Spectral gap of a quantum graph with ten vertices and ten wires

The wires are AB, AC, AH, BD, BG, CE, CF, FI, GJ of length 1; FG of length 2. The Hamiltonian is −d²/dx², with ψ continuous and outgoing slopes that add up to zero at each vertex, so λ₁ = 0. Bound the gap λ₂. Does an extra wire raise it or lower it?

Bounds are rounded outwards (lower ones down, upper ones up). Percentages and ratios come from the printed bounds.

Cutting AH, BD, CE, FI or GJ disconnects the graph, so rearrangement compares it only with an interval of the same length 11 (Nicaise): λ₂ ≥ π²/121 ≥ 0.0815.

From above, take ψ linear on each wire, with A = 0, B = −7, C = 7, D = −9, E = 9, F = 7, G = −7, H = 0, I = 9, J = −9.

wire | ℓ | ∫ψ′² | ∫ψ | ∫ψ²
AB | 1 | 49 | −7/2 | 49/3
AC | 1 | 49 | 7/2 | 49/3
AH | 1 | 0 | 0 | 0
BD | 1 | 4 | −8 | 193/3
BG | 1 | 0 | −7 | 49
CE | 1 | 4 | 8 | 193/3
CF | 1 | 0 | 7 | 49
FG | 2 | 98 | 0 | 98/3
FI | 1 | 4 | 8 | 193/3
GJ | 1 | 4 | −8 | 193/3
all | 11 | 212 | 0 | 1262/3

Its mean is zero, so λ₂ ≤ 212/(1262/3) = 318/631 ≤ 0.5040.

On all such functions, ∫ψ′² − 0.48∫ψ² has the diagonal (2.52, 2.52, 2.52, 0.84, 0.84, 1.86, 1.86, 0.84, 0.84, 0.84) and the off-diagonals −1.08 for ℓ = 1 and −0.66 for ℓ = 2. Of its pivots 2.52, 2.06, 1.95, 0.243, 0.168, −1.49, 4.47, 0.936, 0.211, 0.098, one is negative, so these functions' gap exceeds 0.48. The rest of a general ψ vanishes at the vertices, adds its energy without a cross term, and costs at least π²/4. By Cauchy–Schwarz, 1/λ₂ ≤ 1/0.48 + 4/π², so λ₂ ≥ 0.4018. Dividing the wires into equal elements, the same two arguments give:

length | nodes | lower | upper | width/upper | time
1 | 11 | 0.479 | 0.504 | 5.0% | 1 ms
1/2 | 22 | 0.4829 | 0.4890 | 1.2% | 1 ms
1/4 | 44 | 0.4837 | 0.4853 | 0.33% | 2 ms
1/8 | 88 | 0.48396 | 0.48434 | 0.078% | 4 ms

On a wire of length ℓ, a solution of energy k² is fixed by its end values, which allows an exact count. The number of levels below k² is Σ⌊kℓ/π⌋ plus the number of negative Gaussian pivots of the vertex matrix with diagonal Σ cot kℓ and off-diagonals −1/sin kℓ.

Here every kℓ is below π, so only the pivots count.

k | pivots, A to J | count
0.69572 | 3.59, 2.92, 2.76, 0.315, 0.181, −4.14, 5.06, 1.20, 0.209, 9.4×10⁻⁶ | 1
0.69573 | 3.59, 2.92, 2.76, 0.315, 0.181, −4.14, 5.06, 1.20, 0.209, −0.00010 | 2

The count alone gives 0.484026 ≤ λ₂ ≤ 0.484041, and its lower bound is 5.9 times the first one.

An extra wire adds both a connection and some length. The same count is repeated for four of the 45 pairs of vertices, starting where the trial ψ differs most.

added | ℓ | trial ψ at its vertices | new λ₂ ≥ | new λ₂ ≤ | change of midpoint
DE | 1 | −9, 9 | 0.54038 | 0.54039 | +12%
DE | 3 | −9, 9 | 0.38757 | 0.38758 | −20%
DE | 8 | −9, 9 | 0.15168 | 0.15169 | −69%
BC | 1 | −7, 7 | 0.56266 | 0.56267 | +16%
BC | 3 | −7, 7 | 0.51840 | 0.51841 | +7.1%
BC | 8 | −7, 7 | 0.20496 | 0.20497 | −58%
AB | 1 | 0, −7 | 0.48402 | 0.48403 | unresolved
AB | 3 | 0, −7 | 0.39724 | 0.39725 | −18%
AB | 8 | 0, −7 | 0.18000 | 0.18002 | −63%
DG | 1 | −9, −7 | 0.42685 | 0.42686 | −12%
DG | 3 | −9, −7 | 0.32330 | 0.32331 | −33%
DG | 8 | −9, −7 | 0.14985 | 0.14986 | −69%

Among these, the largest rise is 16%, for BC of length 1, and the largest fall is 69%, for DG of length 8.